Free energy of a spin-1/2 Heisenberg cluster of seven sites

Quantum spins a, b, c, d, e, f, g of size 1/2 have H = ΣJ S·S′ = a·c + a·d + a·f + b·c + b·d + c·d + c·e + d·e + e·f + e·g. With ħ and Boltzmann's constant 1, bound F = −T ln Z at T = 1.

Bounds are rounded outwards (lower ones down, upper ones up), and the gaps between them come from the printed numbers.

There are 2⁷ = 128 states. With X = S(S + 1) = 3/4, the means mₙ of Hⁿ over them are m₁ = 0, m₂ = ΣJ²XX′/3 = (10×(3/4)²)/3 = 15/8 and, with three triangles, acd, bcd and cde, m₃ = (2/3)ΣΠ(JX) − ΣJ³XX′/6 = (2/3)(3×27/64) − (45/8)/6 = −3/32. Exact integer traces give the next ones as 279/32, −225/64, 14289/256, −55755/1024.

Adding angular momenta, a·(c + d + f) ≥ −5/4, (b·c + b·d + c·d) ≥ −3/4 and e·(c + d + f + g) ≥ −3/2, so H ≥ −7/2. Parallel spins give the ceiling 5/2.

Z/128 is the mean over the spectrum of φ(x) = exp(−x), whose derivatives alternate in sign. A Gauss, Radau or Lobatto rule replaces the spectrum by a few weighted nodes with the same first K moments. It fixes none, one or both of those two ends as nodes, and the others are the roots of an orthogonal polynomial. By Hermite's remainder it overestimates Z if it has a node at −7/2, and otherwise underestimates it.
K = 2: Radau gives (15/113) φ(−7/2) + (98/113) φ(15/28) ≈ 4.3959 + 0.5076, so F ≥ −6.442.
   Radau gives (10/13) φ(−3/4) + (3/13) φ(5/2) ≈ 1.6285 + 0.0189, so F ≤ −5.351.
K = 3: Lobatto gives (45/713) φ(−7/2) + 0.7688 φ(−57/220) + (102/607) φ(5/2) ≈ 2.090 + 0.996 + 0.014, so F ≥ −5.984.
   Gauss, from the roots of 40x² + 2x − 75, gives 0.49087 φ((−1 − √3001)/40) + 0.5091 φ((−1 + √3001)/40) ≈ 1.9797 + 0.1327, so F ≤ −5.599.
K = 4: Radau, from the roots of 6528x² − 5884x − 8913, gives 0.03630 φ(−7/2) + 0.6045 φ(−0.8017) + 0.3592 φ(1.703) ≈ 1.202 + 1.348 + 0.065, so F ≥ −5.814.
   Radau, from the roots of 2880x² + 4580x − 2073, gives 0.2695 φ(−1.958) + 0.6090 φ(0.3676) + 0.1215 φ(5/2) ≈ 1.909 + 0.422 + 0.010, so F ≤ −5.702.
K = 5: Lobatto, from the roots of 68708x² + 37616x − 68019, gives 0.022828 φ(−7/2) + 0.405791 φ(−1.30568) + 0.4700 φ(0.7582) + 0.10134 φ(5/2) ≈ 0.7560 + 1.4974 + 0.2202 + 0.0083, so F ≥ −5.762.
   Gauss, from the roots of x³ + 0.55861x² − 4.6221x − 0.95365, gives 0.15731 φ(−2.3516) + 0.59665 φ(−0.2032) + 0.24604 φ(1.996) ≈ 1.652 + 0.731 + 0.033, so F ≤ −5.734.
K = 6: Radau, from the roots of x³ − 0.72788x² − 3.4625x + 0.80286, gives 0.016868 φ(−7/2) + 0.27938 φ(−1.656) + 0.51580 φ(0.2245) + 0.18795 φ(2.159) ≈ 0.559 + 1.463 + 0.412 + 0.022, so F ≥ −5.751.
   Radau, from the roots of x³ + 2.34601x² − 1.77961x − 2.24020, gives 0.087517 φ(−2.6979) + 0.4813 φ(−0.7521) + 0.3437 φ(1.104) + 0.08750 φ(5/2) ≈ 1.299 + 1.021 + 0.114 + 0.007, so F ≤ −5.744.

Twenty traces took <0.01 s. Gaps are relative to −T ln 128 − F, which is 0.895 at the last row's midpoint.
K | F ≥ | F ≤ | gap
6 | −5.7505 | −5.7447 | 0.65%
7 | −5.7478 | −5.7467 | 0.12%
8 | −5.74739 | −5.74721 | 0.020%
9 | −5.747310 | −5.747283 | 0.0030%
10 | −5.7473001 | −5.7472966 | 0.00039%
11 | −5.74729792 | −5.74729754 | 4.2×10⁻⁵%
For the lower bound at K = 6, the bond-by-bond floor −15/2 gives −5.7854, and the floor −3.35 from a certified diagonalization gives −5.7497.

The susceptibility has χT = tr M²e^(−H/T)/Z, with M = ΣSᶻ. The same rules bound that trace, on the spectrum weighted by M², and it is divided by the opposite bound on Z. The mean of M² over all states is ΣX/3 = 7/4, that of M²H is (2/9)ΣJXX′ = 5/4, and higher powers of H give 131/32, 793/128, 2519/128, 4325/128. With K = 12:
T | F ≥ | F ≤ | χT ≥ | χT ≤
4 | −19.643 | −19.642 | 1.463 | 1.464
2 | −10.169 | −10.168 | 1.230 | 1.231
1 | −5.748 | −5.747 | 0.892 | 0.893
1/2 | −4.010 | −4.009 | 0.521 | 0.523
1/4 | −3.545 | −3.539 | 0.28 | 0.31